Effective mass along ∇x from the ground state's density, in a body-centred tetragonal lattice with space group I4̄

In the infinite continuum, H = −∇² + (∇²√ρ)/√ρ has ground state √ρ, where

ρ = 1 + 0.3 C₁ − 0.4 C₂
C₁ = cos x cos z + cos y cos z
C₂ = cos(2x + y) sin z − cos(x − 2y) sin z

The coordinates are the phases of the reciprocal basis vectors, in which ∇² = ∂x² + ∂y² + 1.5∂z². For small k along ∇x the lowest band is φ|k|². Bound φ = m/m*, which is also a mean-field condensate's superfluid fraction at this density.

Bounds and percentage ranges are rounded outwards (lower limits down, upper ones up). Percentages come from the printed numbers.

For periodic u, the state √ρ exp(iκ(x + u)) has energy κ²J, where J = ⟨ρ|∇(x + u)|²⟩ is a mean over the cell. The best u is exact to order κ², so φ = min J. Subdividing the cell proves 0.12 ≤ ρ ≤ 1.88, so φ ≥ 0.12. By Cauchy–Schwarz, any conserved current also gives a lower bound. A uniform one gives φ ≥ 1/⟨1/ρ⟩ ≥ 0.83, and straight streamlines (Leggett) the mean of each line's harmonic mean, φ ≥ 0.87. At fixed x, ρ averages to 1, so no u(x) improves on φ ≤ 1.

Any u has a residual r = ∇·ρ∇(x + u), and correcting it would lower J by exactly ⟨r (−∇·ρ∇)⁻¹ r⟩. Replacing ρ there by its extremes puts the minimum between J − R/0.12 and J − R/1.88, where R = ⟨r (−∇²)⁻¹ r⟩. These 25 waves are needed, with −∇²f = tf:

wave | t | mean square
f₁ = sin x cos z | 2.5 | 1/4
f₂ = sin(2x + y) sin z | 6.5 | 1/4
f₃ = sin(x − 2y) sin z | 6.5 | 1/4
f₄ = sin(x + y) | 2 | 1/2
f₅ = sin(x − y) | 2 | 1/2
f₆ = sin 2x | 4 | 1/2
f₇ = sin(x + y) sin 2z | 8 | 1/4
f₈ = sin(x + y) cos 2z | 8 | 1/4
f₉ = sin(x − y) sin 2z | 8 | 1/4
f₁₀ = sin(x − y) cos 2z | 8 | 1/4
f₁₁ = sin(3x − y) | 10 | 1/2
f₁₂ = sin 2x sin 2z | 10 | 1/4
f₁₃ = sin 2x cos 2z | 10 | 1/4
f₁₄ = sin(x + 3y) | 10 | 1/2
f₁₅ = sin 2y sin 2z | 10 | 1/4
f₁₆ = sin(2x + 2y) sin 2z | 14 | 1/4
f₁₇ = sin(2x − 2y) sin 2z | 14 | 1/4
f₁₈ = sin(3x + y) sin 2z | 16 | 1/4
f₁₉ = sin(3x − y) cos 2z | 16 | 1/4
f₂₀ = sin(x + 3y) cos 2z | 16 | 1/4
f₂₁ = sin(x − 3y) sin 2z | 16 | 1/4
f₂₂ = sin(4x + 2y) | 20 | 1/2
f₂₃ = sin(2x − 4y) | 20 | 1/2
f₂₄ = sin(4x + 2y) cos 2z | 26 | 1/4
f₂₅ = sin(2x − 4y) cos 2z | 26 | 1/4

∇x·∇C₁ = −f₁ and ∇x·∇C₂ = −2 f₂ + f₃. So u = 0 has r = −0.3 f₁ + 0.8 f₂ − 0.4 f₃ and R = 0.3²×(1/4)/2.5 + 0.8²×(1/4)/6.5 + 0.4²×(1/4)/6.5 ≈ 0.03977, giving 0.668 ≤ φ ≤ 0.979, which gains nothing from below. Next vary u in f₁, f₂ and f₃.

−∇·(C₁∇f₁) = (1/4) f₄ + (1/4) f₅ + (1/2) f₆ + f₈ + f₁₀ + (5/4) f₁₃
−∇·(C₂∇f₁) = −(1/2) f₇ − (3/4) f₁₅ − (5/4) f₁₇ + (3/2) f₁₈
−∇·(C₁∇f₂) = (3/2) f₇ + (7/4) f₁₂ + (9/4) f₁₆ + (5/2) f₁₈
−∇·(C₂∇f₂) = −(5/4) f₁₁ − (5/4) f₁₄ + 2 f₁₉ + 2 f₂₀ + (5/2) f₂₂ − (13/4) f₂₄
−∇·(C₁∇f₃) = (3/2) f₉ − (7/4) f₁₅ + (9/4) f₁₇ + (5/2) f₂₁
−∇·(C₂∇f₃) = (5/4) f₁₁ − (5/4) f₁₄ − 2 f₁₉ + 2 f₂₀ − (5/2) f₂₃ + (13/4) f₂₅

With coefficients c₁, c₂ and c₃, J = 1 + 0.15 c₁ − 0.4 c₂ + 0.2 c₃ + 0.625 c₁² + 1.625 c₂² + 1.625 c₃². Near its minimum, u = −0.12 f₁ + 0.12 f₂ − 0.06 f₃ has J ≈ 0.96025 and
r = 0.02 f₂ − 0.01 f₃ + 0.009 f₄ + 0.009 f₅ + 0.018 f₆ − 0.03 f₇ + 0.036 f₈ + 0.027 f₉ + 0.036 f₁₀ − 0.09 f₁₁ − 0.063 f₁₂ + 0.045 f₁₃ − 0.03 f₁₄ + 0.0045 f₁₅ − 0.081 f₁₆ + 0.1005 f₁₇ − 0.162 f₁₈ + 0.144 f₁₉ + 0.048 f₂₀ + 0.045 f₂₁ + 0.12 f₂₂ + 0.06 f₂₃ − 0.156 f₂₄ − 0.078 f₂₅.
Then R ≈ 0.002674 (its largest parts being 15% from f₁₈, 15% from f₁₁ and 13% from f₂₂), so 0.937 ≤ φ ≤ 0.959. The best u has the symmetry of ∇x·∇ρ, and all such waves up to a cutoff give:

symmetrized waves in u | J ≤ | φ ≥ | φ ≤ | width/(1 − φ) | time
16 with t ≤ 6.5 | 0.961 | 0.937 | 0.959 | 51% | 2 ms
38 with t ≤ 14 | 0.960 | 0.944 | 0.959 | 35% | 3 ms
86 with t ≤ 22 | 0.9576 | 0.9525 | 0.9572 | 11% | 3 ms
206 with t ≤ 38.5 | 0.95681 | 0.95594 | 0.95676 | 1.9% | 6 ms
388 with t ≤ 58 | 0.95668 | 0.95647 | 0.95667 | 0.46% | 11 ms

So 1.04529 ≤ m*/m ≤ 1.04552. The table's percentages take 1 − φ as 0.04333. Second order in ρ − 1 gives 1 − 0.03977, which is provably too high, by 8.2% to 8.7% of 1 − φ. Along ∇z, φ lies in [0.9497, 0.9498], so that direction is heavier.

Changing the modulation gives:

ρ | second order | certified φ
1 + 0.15 C₁ − 0.2 C₂ | 0.9901 | [0.9898, 0.9899]
1 − 0.4 C₂ | 0.9692 | [0.9671, 0.9673]
1 + 0.3 C₁ | 0.9910 | [0.9907, 0.9908]